Quantum bond vibrations in a C₁₈H₁₄ skeleton with two five-membered rings and one eight-membered ring

In a Su–Schrieffer–Heeger model without Coulomb terms, 18 π electrons in all, each of spin ½, move on 18 carbon atoms, bonded along 1–2–3–4–5–6–7–3, 4–13–12–11–10–9–8–5, 10–14–15–16–17–18–14. The one-electron matrix h has −t on each of the 20 bonds, and each t is the coordinate of its own untruncated oscillator, with the potential (t − 1)²/κ and the quantum ω. In units of an unstrained bond's hopping, κ = 0.5 and ω = 0.1. Enclose the ground energy E, counted from the free oscillators' zero-point energy.

Bounds are rounded outwards (lower ones down, upper ones up), and both terms of a bond's energy are rounded so as to lower it. The tables' gaps come from the printed numbers.

At t = 1, det(x + h) = (x² + x − 1)(x¹⁶ − x¹⁵ − 18x¹⁴ + 17x¹³ + 128x¹² − 115x¹¹ − 458x¹⁰ + 395x⁹ + 868x⁸ − 725x⁷ − 832x⁶ + 681x⁵ + 333x⁴ − 274x³ − 25x² + 23x + 1). The occupied Hückel levels are −2.397, −2.221, −1.738, −1.526, −1.332, −0.944, −0.676, −0.618, −0.412, which give −23.728. A Lewis structure that doubles 1–2, 3–7, 4–13, 5–6, 8–9, 10–14, 11–12, 15–16, 17–18, at t = 1.5, gives E ≤ −9·2.5 = −22.5.

At any geometry the electrons' energy is at least −tr|X|, with X = h − μ, and tr|X| ≤ tr(A + XA⁻¹X)/2 for every matrix A > 0. That is quadratic in the t's, so H lies above a set of softened harmonic oscillators. For μ = 0 and a diagonal A, each atom adds −A/2. A bond gains −ct², with c the mean of 1/A on its two atoms, and its ground energy is −c/(1 − κc) + (ω/2)(√(1 − κc) − 1).
A = 2, as in McClelland's bound, gives E ≥ −18·1 − 20(0.6667 + 0.0067) = −31.468. Better, take A = 1.4 on the one atom with one bond, 1.9 on the twelve atoms with two bonds and 2.3 on the five atoms with three bonds:
one bond of type 1–2: c = 165/266, 1 − κc = 367/532, energy −0.8992 − 0.0085
seven bonds of type 2–2: c = 10/19, 1 − κc = 14/19, energy −0.7143 − 0.0071
nine bonds of type 2–3: c = 210/437, 1 − κc = 332/437, energy −0.6326 − 0.0065
three bonds of type 3–3: c = 10/23, 1 − κc = 18/23, energy −0.5556 − 0.0058
So E ≥ −(1·1.4 + 12·1.9 + 5·2.3)/2 − 1·0.9077 − 7·0.7214 − 9·0.6391 − 3·0.5614 = −31.2436.

From above, relaxing the bonds to t = 1 + κp, with p the bond order, moves the levels to −3.06, −2.85, −2.27, −2.02, −1.75, −1.26, −0.89, −0.87, −0.58, at an elastic cost of 3.686. From the unrounded levels, that determinant gives E ≤ −27.393, and mixing in states with one phonon and one electron–hole pair gives E ≤ −27.448 (30 ms). The unrounded levels' HOMO–LUMO gap goes from 0.455 to 0.710. The tables give upper minus lower bound relative to the upper bound's gain over Hückel, here 3.720. The choice A = |X|, with μ at the Fermi level, makes the inequality exact at one geometry. At the relaxed one its diagonal is 1.33, 1.80, 1.93, 1.93, 1.94, 1.65, 1.65, 1.66, 1.64, 1.97, 1.63, 1.71, 1.63, 1.95, 1.64, 1.68, 1.68, 1.64. The first two rows are worked above, and each later bound is a separate certificate with a full matrix A.
A | E ≥ | gap
a number | −31.468 | 108%
by number of bonds | −31.2436 | 102%
|X| with every t ≈ 1.30 | −27.891 | 12%
|X| at the relaxed geometry | −27.669 | 5.9%
optimized (30 ms) | −27.659 | 5.7%

At the relaxed geometry the comparison potential touches the true one and is convex, so for classical nuclei that geometry is the global minimum (to 10⁻⁶ in energy). The optimized A leaves frequencies of 0.59 to 0.88 times ω. Against the determinant it loses 0.266, 3.3% of that in the potential's minimum and 96.7% in zero-point energy, while the phonon admixture gains 0.055. Uncertified:
bonds | Hückel p | relaxed t | mean t in the lower bound
1–2 | 0.89 | 1.46 | 1.45
2–3 | 0.44 | 1.20 | 1.20
3–4 | 0.52 | 1.25 | 1.25
3–7 | 0.60 | 1.32 | 1.31
4–5 | 0.36 | 1.16 | 1.17
4–13 | 0.65 | 1.34 | 1.33
5–6 | 0.61 | 1.32 | 1.31
5–8, 9–10 | 0.57 | 1.28 | 1.27
6–7 | 0.65 | 1.31 | 1.32
8–9 | 0.66 | 1.34 | 1.34
10–11 | 0.48 | 1.23 | 1.24
10–14 | 0.49 | 1.26 | 1.25
11–12 | 0.72 | 1.38 | 1.36
12–13 | 0.56 | 1.26 | 1.27
14–15, 14–18 | 0.55 | 1.26 | 1.26
15–16, 17–18 | 0.71 | 1.37 | 1.36
16–17 | 0.59 | 1.28 | 1.28

one change | range of relaxed t | E ≥, relaxed A | E ≥, optimized A | E ≤ | gap
ω = 0.03 | as above | −27.476 | −27.475 | −27.410 | 1.8%
ω = 0.3 | as above | −28.220 | −28.146 | −27.540 | 16%
ω = 0.5 | as above | −28.771 | −28.594 | −27.616 | 25%
ω = 1 | as above | −30.148 | −29.608 | −27.763 | 46%
κ = 0.1 | 1.04 to 1.09 | −24.521 | −24.520 | −24.471 | 6.6%
κ = 0.2 | 1.07 to 1.18 | −25.310 | −25.308 | −25.215 | 6.3%
κ = 0.3 | 1.10 to 1.27 | −26.098 | −26.093 | −25.959 | 6.0%
κ = 1.2 | 1.37 to 2.13 | unstable | −33.157 | −32.721 | 4.8%
κ = 1.5 | 1.44 to 2.43 | unstable | −35.563 | −35.054 | 4.5%